Freezing one spin at a time: a lower bound for an 11-site piece of the triangular lattice in the attractive Hubbard model

The sites, with one orbital each, lie on a triangular grid:

 1   2   3   4
   5       6
 7   8   9  10
      11

The 16 nearest-neighbour bonds are 1–2–3–4, 7–8–9–10, 1–5, 2–5, 3–6, 4–6, 5–7, 5–8, 6–9, 6–10, 8–11 and 9–11. The Hamiltonian is H = −t Σ hᵢⱼ + U Σ nᵢ↑nᵢ↓, where hᵢⱼ = Σσ (c†ᵢσ cⱼσ + h.c.) hops along a bond. Here t = −1 and U = −2, so energies are in units of |t|.

We bound E₀, the lowest energy of this finite lattice model with 12 electrons, from below using only 11×11 matrices.

Bounds are rounded outwards (lower ones down, upper ones up), unless marked “about”. Gaps and percentages come from the printed numbers.

The one-electron levels are −2, −1.618, −1.556, −1.303, −1.260, −0.563, 0.296, 0.618, 1.965, 2.303 and 3.119, so 12 free electrons close a shell below a gap of 0.859. Minimizing the one-body part and the interaction separately gives about −28.60. From above, the best determinant found gives −23.302 and a Lanczos vector of spin 0 over 213,444 determinants gives E₀ ≤ −23.905, a correlation energy of 0.603.

Every multiplet has a state with six electrons of each spin. Write H = H↑ + H↓, where H↑ has the up spins' one-body terms and half of the interaction. The down electrons don't move in H↑ (a Falicov–Kimball model), so its minimum is found by freezing them on six sites, lowering those by 1, and filling the lowest six levels. H↓ has the same minimum. There are 462 patterns, in 236 symmetry classes, and all were bounded in interval arithmetic in 0.01 s. These are the lowest eight and the highest two. A bond is cut if just one of its ends holds a frozen electron.

frozen on | equivalent patterns | bonds cut | moving electrons there | energy ≥
{1, 3, 5, 6, 8, 9} | 2 | 11 | 4.21 | −12.1738
{1, 4, 5, 6, 8, 9} | 1 | 10 | 4.18 | −12.1663
{2, 3, 5, 6, 8, 9} | 1 | 10 | 4.15 | −12.1172
{1, 3, 4, 5, 8, 9} | 2 | 11 | 4.10 | −12.1045
{2, 3, 4, 5, 8, 9} | 2 | 10 | 4.08 | −12.0787
{1, 3, 6, 7, 8, 9} | 2 | 11 | 4.15 | −12.0688
{1, 2, 4, 5, 8, 9} | 2 | 9 | 4.00 | −12.0648
{1, 3, 4, 5, 6, 8} | 2 | 9 | 3.98 | −12.0646
{2, 7, 8, 9, 10, 11} | 2 | 7 | 3.64 | −11.6185
{5, 7, 8, 9, 10, 11} | 2 | 4 | 3.73 | −11.6151

With {1, 3, 5, 6, 8, 9} frozen, the filled levels are −2.909, −2.450, −2.198, −1.873, −1.624 and −1.120, and the next is 0.179. No pattern cuts more than its 11 bonds. Before rounding, the filled levels add up to the table's first energy, so E₀ ≥ 2×(−12.1738) = −24.3476. That closes 91% of the distance from −28.60 to the upper bound and leaves 73% of the correlation energy.

Nothing yet makes the frozen and the moving electrons share one density, as the two spins do at Sᶻ = 0 in any multiplet. Adding Σ wᵢ(nᵢ↑ − nᵢ↓) to H↑ and subtracting it from H↓ leaves H unchanged, and keeps the halves mirror images. A moving electron now pays wᵢ and a frozen one −wᵢ. The table gives mean densities per spin and site for the pattern above, each rounded on its own, and tuned values of w, with w₁ = 0.

equivalent sites | frozen | moving | trial state | w
1, 4 | 1/2 | 0.58 | 0.61 | 0
2, 3 | 1/2 | 0.56 | 0.56 | 0.02
5, 6 | 1 | 0.69 | 0.62 | −0.07
7, 10 | 0 | 0.33 | 0.41 | 0.08
8, 9 | 1 | 0.68 | 0.61 | −0.08
11 | 0 | 0.32 | 0.39 | 0.1

lowest patterns now | bonds cut | filled levels' sum ≥ | Σw over the pattern | energy ≥
{1, 2, 3, 5, 6, 11} | 8 | −12.0069 | 0 | −12.0069
{1, 3, 5, 6, 8, 11} | 11 | −12.1064 | −0.1 | −12.0064
{2, 4, 5, 6, 8, 11} | 11 | −12.1058 | −0.1 | −12.0058
{1, 3, 6, 7, 9, 11} | 11 | −11.9540 | 0.05 | −12.0040
{1, 3, 5, 6, 7, 9} | 11 | −12.1240 | −0.12 | −12.0040
{1, 3, 6, 7, 8, 9} | 11 | −12.1336 | −0.13 | −12.0036

So E₀ ≥ 2×(−12.0069) = −24.0138, and the gap shrinks by 75%, to 18% of the correlation energy. For other U and electron numbers N the same steps give:

U | N | a lowest pattern at w = 0 | bonds cut | E₀ ≥ | with tuned w | E₀ ≤ (determinant)
−4 | 12 | {1, 3, 5, 6, 8, 9} | 11 | −33.327 | −32.813 | −30.676
0.5 | 12 | {2, 3, 7, 8, 10, 11} | 10 | −15.119 | −15.005 | −14.944
2 | 12 | {1, 3, 7, 8, 10, 11} | 11 | −11.108 | −10.814 | −9.998
4 | 12 | {1, 3, 7, 8, 10, 11} | 11 | −6.674 | −6.425 | −4.031
8 | 12 | {1, 3, 6, 7, 9, 11} | 11 | 0.094 | 0.178 | 3.075
16 | 12 | {2, 3, 5, 6, 8, 9} | 10 | 9.814 | 10.185 | 12.600
−2 | 6 | {2, 6, 8} | 11 | −13.606 | −13.393 | −12.629
−2 | 8 | {3, 5, 6, 8} | 11 | −17.594 | −17.288 | −16.500
−2 | 10 | {2, 5, 6, 8, 9} | 11 | −21.540 | −21.089 | −20.369
−2 | 14 | {2, 4, 5, 6, 7, 9, 11} | 11 | −25.907 | −25.821 | −25.019
−2 | 16 | {1, 2, 4, 6, 7, 8, 10, 11} | 11 | −27.245 | −26.991 | −26.581
−2 | 18 | {1, 2, 3, 4, 7, 8, 9, 10, 11} | 8 | −26.447 | −26.078 | −25.780